The scattering parameter of the potential r⁴e^(−r²) in two dimensions, |m| = 1, bounded by its Born series

In the continuum in two dimensions, H = −∇² + g v(r) (ħ = 1, mass ½), with v(r) = r⁴e^(−r²). At zero energy and |m| = 1 the radial function R approaches r − a/r. How tightly do N Born terms confine a at g = −2.4 and g = 8, and what changes with |m| = 2?

Bounds are rounded outwards (lower ones down, upper ones up), as is the limit on the eigenvalues x, but coefficients in formulas go to the nearest. Percentages, except shares of μ, come from the printed numbers.

In the Born series a = m₀g − m₁g² + m₂g³ − …, each order inserts v and the zero-energy Green function min(r, s)/(2 max(r, s)) once more. Piecewise Taylor polynomials enclose these nested integrals in 0.3 s:

m₀ = ∫ r³ v dr/2 = 3/2 = 1.5
m₁ ≈ 0.5156250, m₂ ≈ 0.1888182, m₃ ≈ 0.06966905, m₄ ≈ 0.02573415, m₅ ≈ 0.009507184, m₆ ≈ 0.003512410

These are moments of a positive measure μ on the eigenvalues x of the Birman–Schwinger kernel K = √v (−∇²)⁻¹ √v, and a = ∫ g dμ/(1 + gx). Here Tr K = 1/2 = 0.5 and Tr K² ≈ 0.14063, which exceeds each x², so 0 < x < 1/2.6. For g > −2.6, Jensen's inequality for dμ shows that 1.50000g/(1 + 0.343750g) is below a for repulsion and above it for attraction. For x dμ it gives a ≤ 1.50000g − 0.515625g²/(1 + 0.366193g). For (1 − 2.6x)dμ, whose mean is (m₁ − 2.6m₂)/(m₀ − 2.6m₁) ≈ 0.154967, it gives a ≥ 0.266921g/(1 + 0.154967g) + 1.23308g/(1 + 5g/13). With m₀m₂ − m₁² ≈ 0.017358, m₀m₃ − m₁m₂ ≈ 0.0071442 and m₁m₃ − m₂² ≈ 0.00027081, the two-point Gauss rule sharpens the first formula to (1.50000g + 0.101742g²)/(1 + 0.411578g + 0.0156013g²). Decimals are shown rounded, while these formulas, the Born sums and the bounds use unrounded ones. The tables use such rules for N moments, fixing nodes at the ends of the range as needed (Radau, Lobatto), and gaps are relative to a as found by direct integration.

At g = −2.4 the sector has no bound state, since 2.4 < 2.6:
N | Born sum | lower | upper | gap
1 | −3.600 | −46.8 | −3.6 | 146%
2 | −6.570 | −42.3 | −20.5 | 74%
3 | −9.180 | −39.5 | −28.1 | 39%
4 | −11.49 | −35.5 | −29.526 | 20%
5 | −13.54 | −30.07 | −29.5716 | 1.7%
6 | −15.36 | −29.596 | −29.573526 | 0.076%
7 | −16.97 | −29.57391 | −29.57355569 | 0.0012%
Direct integration (uncertified) gives −29.57355632, so the four-term sum misses by 61% and the Gauss rule by 0.16%.

At g = 8 the series diverges, its radius being below m₀/m₁ ≈ 2.909:
N | Born sum | lower | upper | gap
1 | 12.00 | 2.94 | 12.00 | 259%
2 | −21.00 | 3.19 | 3.91 | 21%
3 | 75.67 | 3.37 | 3.603 | 6.6%
4 | −209.7 | 3.4986 | 3.564 | 1.9%
5 | 633.6 | 3.5002 | 3.50486 | 0.13%
6 | −1859 | 3.504174 | 3.50467 | 0.014%
7 | 5507 | 3.504181 | 3.5042033 | 0.00064%
Direct integration (uncertified) gives 3.5042015, so the upper bound has 91% of the slack at N = 4.

With |m| = 2, R approaches r² − a/r²:
m₀ = ∫ r⁵ v dr/4 = 3
m₁ ≈ 0.3398438, m₂ ≈ 0.04716435, m₃ ≈ 0.006801212
Now Tr K = 1/4 = 0.25 and Tr K² ≈ 0.023438, so 0 < x < 1/6.5. For g > −6.5, 1.08870g/(1 + 0.0420668g) + 1.91130g/(1 + 2g/13) ≤ a ≤ 3.00000g − 0.339844g²/(1 + 0.138782g). At g = −2.4 that is −10.179 ≤ a ≤ −10.135, around the integrated −10.15642, a gap of 0.43% instead of 39%. The Gauss rule (3.00000g + 0.164993g²)/(1 + 0.168279g + 0.00334138g²) gives a ≤ −10.15579. Numerically, the largest x is 1/6.850 instead of 1/2.707, and its share of μ 73% instead of 92%.

Where the rounded working above lands on a short decimal, the bound is taken one unit further out, to allow for the digits not shown.